One electron in H₄³⁺, with neighbouring nuclei 0.5 bohr apart

Nuclei of charges 1, 1, 1 and 1 are fixed in order round a square of side 0.5 bohr. In atomic units and in the continuum, an electron has h = −∇²/2 − Σ Zₖ/rₖ. Bound its lowest level E.

Final and intermediate bounds are rounded outwards (lower ones down, upper ones up), with their coefficients and those of P rounded in the safe direction and distances between nuclei down. Gaps come from the printed bounds.

1. The united atom. With kinetic shares 1/4, 1/4, 1/4, 1/4, h is an average of atoms of charge 4, so E ≥ −4²/2 = −8.

2. One function on each nucleus. With K = (κ² − ∇²)/2, each 1/rₖ is K/κ on e^(−κrₖ) and at most K/(2κ) on its K-orthogonal complement (Coulomb Sturmians). In K's inner product their normalized overlap is S = (1 + κd)e^(−κd) at distance d. So h's nth level is at least −κ²/2 if Σ Zₖ + λₙ ≤ 2κ, where λₙ is the nth largest eigenvalue of SₖₗZₗ.
At κ = 3.20, S is at most 0.5250 (d = 0.5) and 0.3396 (d = 0.5√2), and λ₁ is at most the largest row sum:
nuclei 1, 2, 3 and 4: 1 + 2·0.5250 + 0.3396 ≤ 2.390
As 4 + 2.390 ≤ 2·3.20, E ≥ −3.20²/2 = −5.12.

3. Sharing between pairs of nuclei. Take a charge 1 from each end of 1–3, 2–4, and share the kinetic energy in proportion to charge. That makes h an average of diatomics h′ with charges 2 and 2. Rounding a length down only lowers the lowest level of h′ (Lieb and Simon). Let R be a diatomic's length, and r₁ and r₂ the distances to its ends. Put ξ = (r₁ + r₂)/R, η = (r₂ − r₁)/R, x = η² and ψ = (ξ + c)^σ·e^(−pξ)P(x), with σ = 4R/(2p) − 1. Then h′ψ/ψ + 2p²/R² = (GP/P − f)/(2r₁r₂), where y = 1/(ξ + c),
f = σ[2pc + σ + 1 − 2(p(c² − 1) + cσ)y + (σ − 1)(c² − 1)y²] and GP = (1 − x)(p²P − 2P′ − 4xP″) + 4xP′.
By Barta's inequality, P > 0 and GP ≥ P·max f prove that h′ is at least −2p²/R². P comes from the power series, and a polynomial is nonnegative on [0, 1] if its coefficients' running sums are.
R = 0.707, p = 1.14: σ = 2.828/2.28 − 1 ≈ 0.24035, and c = 0.9 gives f ≤ 0.792 + 0.001y + 0.035y² ≤ 0.803 for 0 < y ≤ 1/1.9. P = 1 + 0.24x + 0.02x² has GP − 0.803P = 0.0166 + 0.019584x + 0.098028x² − 0.025992x³, with running sums 0.0166, 0.036184, 0.134212, 0.10822. So h′ ≥ −2·1.14²/0.707² ≥ −5.200.
Hence E ≥ −5.200 = −5.2.

4. A trial state. Put (3 + 3s + s²)e^(−s) at the centre of charge, with s = 4.4r. Its kinetic energy is (3/22)·4.4², and its potential is 4.4·v(s), with v = 1/s − (1/s + 148/99 + 98s/99 + 4s²/11 + 2s³/27 + 2s⁴/297)e^(−2s).
Charge 4 at distance 0.5√(1/2): s ≤ 1.5557 and v ≥ 0.42562.
So E ≤ (3/22)·4.4² − 4.4·(4·0.42562) ≤ −4.850.

Result: −5.12 ≤ E ≤ −4.850. Relative to the trial state's total binding, 4.850, the gaps are 64.9% (united atom), 5.6% (Sturmians) and 7.2% (pairs of nuclei). A Gaussian basis gives −4.922 (uncertified), 0.198 above the lower bound and 0.072 below the upper. The nuclei repel by 4/0.5 + 2/(0.5√2) ≥ 10.828, so the total is at least 5.708, above the −1/2 of separated nuclei.

Second case. Nuclei of charges 1, 1, 1 and 1 are fixed in order round a square of side 0.8 bohr.

1. The united atom. As in the last case.

2. One function on each nucleus.
At κ = 2.91, S is at most 0.3245 (d = 0.8) and 0.1596 (d = 0.8√2), and λ₁ is at most the largest row sum:
nuclei 1, 2, 3 and 4: 1 + 2·0.3245 + 0.1596 ≤ 1.809
As 4 + 1.809 ≤ 2·2.91, E ≥ −2.91²/2 ≥ −4.235.

3. Sharing between pairs of nuclei. Take a charge 1 from each end of 1–3, 2–4, and share the kinetic energy in proportion to charge. That makes h an average of diatomics h′ with charges 2 and 2. Rounding a length down only lowers the lowest level of h′ (Lieb and Simon).
R = 1.13, p = 1.64: σ = 4.52/3.28 − 1 ≈ 0.37805, and c = 0.9 gives f ≤ 1.637 − 0.021y + 0.045y² ≤ 1.639 for 0 < y ≤ 1/1.9. P = 1 + 0.52x + 0.08x² has GP − 1.639P = 0.0106 + 0.016712x + 0.285456x² − 0.215168x³, with running sums 0.0106, 0.027312, 0.312768, 0.0976. So h′ ≥ −2·1.64²/1.13² ≥ −4.213.
Hence E ≥ −4.213.

4. A trial state. Put (3 + 3s + s²)e^(−s) at the centre of charge, with s = 3.4r. Its kinetic energy is (3/22)·3.4², and its potential is 3.4·v(s), with v = 1/s − (1/s + 148/99 + 98s/99 + 4s²/11 + 2s³/27 + 2s⁴/297)e^(−2s).
Charge 4 at distance 0.8√(1/2): s ≤ 1.9234 and v ≥ 0.39431.
So E ≤ (3/22)·3.4² − 3.4·(4·0.39431) ≤ −3.786.

Result: −4.213 ≤ E ≤ −3.786. Relative to the trial state's total binding, 3.786, the gaps are 111% (united atom), 11.9% (Sturmians) and 11.3% (pairs of nuclei). A Gaussian basis gives −3.878 (uncertified). The nuclei repel by 4/0.8 + 2/(0.8√2) ≥ 6.767, so the total is at least 2.554, above the −1/2 of separated nuclei.

Third case. Nuclei of charges 1, 1, 1 and 1 are fixed in order round a square of side 1.2 bohr.

1. The united atom. As in the last case.

2. One function on each nucleus.
At κ = 2.70, S is at most 0.1661 (d = 1.2) and 0.0572 (d = 1.2√2), and λ₁ is at most the largest row sum:
nuclei 1, 2, 3 and 4: 1 + 2·0.1661 + 0.0572 ≤ 1.390
As 4 + 1.390 ≤ 2·2.70, E ≥ −2.70²/2 = −3.645.

3. Sharing between pairs of nuclei. Take a charge 1 from each end of 1–3, 2–4, and share the kinetic energy in proportion to charge. That makes h an average of diatomics h′ with charges 2 and 2. Rounding a length down only lowers the lowest level of h′ (Lieb and Simon).
R = 1.69, p = 2.22: σ = 6.76/4.44 − 1 ≈ 0.52252, and c = 0.89 gives f ≤ 2.861 − 0.003y + 0.052y² ≤ 2.874 for 0 < y ≤ 1/1.89. P = 1 + 1.027x + 0.278x² + 0.035x³ has GP − 2.874P = 0.0004 + 0.0074688x + 0.0196564x² + 0.1718088x³ − 0.172494x⁴, with running sums 0.0004, 0.0078688, 0.0275252, 0.199334, 0.02684. So h′ ≥ −2·2.22²/1.69² ≥ −3.452.
Hence E ≥ −3.452.

4. A trial state. Put (3 + 3s + s²)e^(−s) at the centre of charge, with s = 2.6r. Its kinetic energy is (3/22)·2.6², and its potential is 2.6·v(s), with v = 1/s − (1/s + 148/99 + 98s/99 + 4s²/11 + 2s³/27 + 2s⁴/297)e^(−2s).
Charge 4 at distance 1.2√(1/2): s ≤ 2.2062 and v ≥ 0.37011.
So E ≤ (3/22)·2.6² − 2.6·(4·0.37011) ≤ −2.927.

Result: −3.452 ≤ E ≤ −2.927. Relative to the trial state's total binding, 2.927, the gaps are 173% (united atom), 24.5% (Sturmians) and 17.9% (pairs of nuclei). A Gaussian basis gives −3.037 (uncertified). The nuclei repel by 4/1.2 + 2/(1.2√2) ≥ 4.511, so the total is at least 1.059, above the −1/2 of separated nuclei.